Two coupled potential curves

A particle on the line with two internal states has H = −d²/dx² + [[V₁, C], [C, V₂]] (ħ²/2m = 1), with V₁ = x² + 4x, V₂ = x² − 4x and C = x/2. Enclose its lowest energy E₀.

Bounds are rounded outwards (lower ones down, upper ones up). Gaps and percentages come from the rounded numbers as printed.

Each channel obeys −d²/dx² ≥ W′ − W² with a W of its own. So with Uᵢ = Vᵢ + Wᵢ′ − Wᵢ², H ≥ E if U₁ > E and (U₁ − E)(U₂ − E) ≥ C² everywhere.

Take W₁ = W₂ = 0, and E = −13/3. Then
  U₁ − E = x² + 4x + 13/3 = (x + 2)² + 1/3
  U₂ − E = x² − 4x + 13/3
  (U₁ − E)(U₂ − E) − C² = x⁴ − 91x²/12 + 169/9 = (x² − 13/3)² + 13x²/12
so E₀ ≥ −13/3 > −4.33334.

Take W₁ = 2x/3 + 4/3 and W₂ = 2x/3 − 4/3, and E = −7/2. Then
  U₁ − E = 5x²/9 + 20x/9 + 43/18 = (5/9)(x + 2)² + 1/6
  U₂ − E = 5x²/9 − 20x/9 + 43/18
  (U₁ − E)(U₂ − E) − C² = 25x⁴/81 − 821x²/324 + 1849/324 = (25/81)(x² − 43/10)² + 13x²/108
so E₀ ≥ −7/2 = −3.5.

Upper bound. Put exp(−a(x − bᵢ)²/2) in channel i, with overlap exp(−a(b₁ − b₂)²/4). For a = 1, b₁ = 2 and b₂ = 2, the channels' energies are 1/2 + 1/2 + 12 = 13 and 1/2 + 1/2 − 4 = −3, and their coupling is 1. So E₀ ≤ 5 − √(8² + 1) = 5 − √65 < −3.06225.

So −3.50000 ≤ E₀ ≤ −3.06225, a gap of 44% of the height above the lower adiabatic curve's minimum (1.00). Numerically (uncertified) E₀ ≈ −3.062500. On the same scale the lower bounds −4.33334 and −3.50000 miss it by 127% and 44%, and the upper by 0.025%.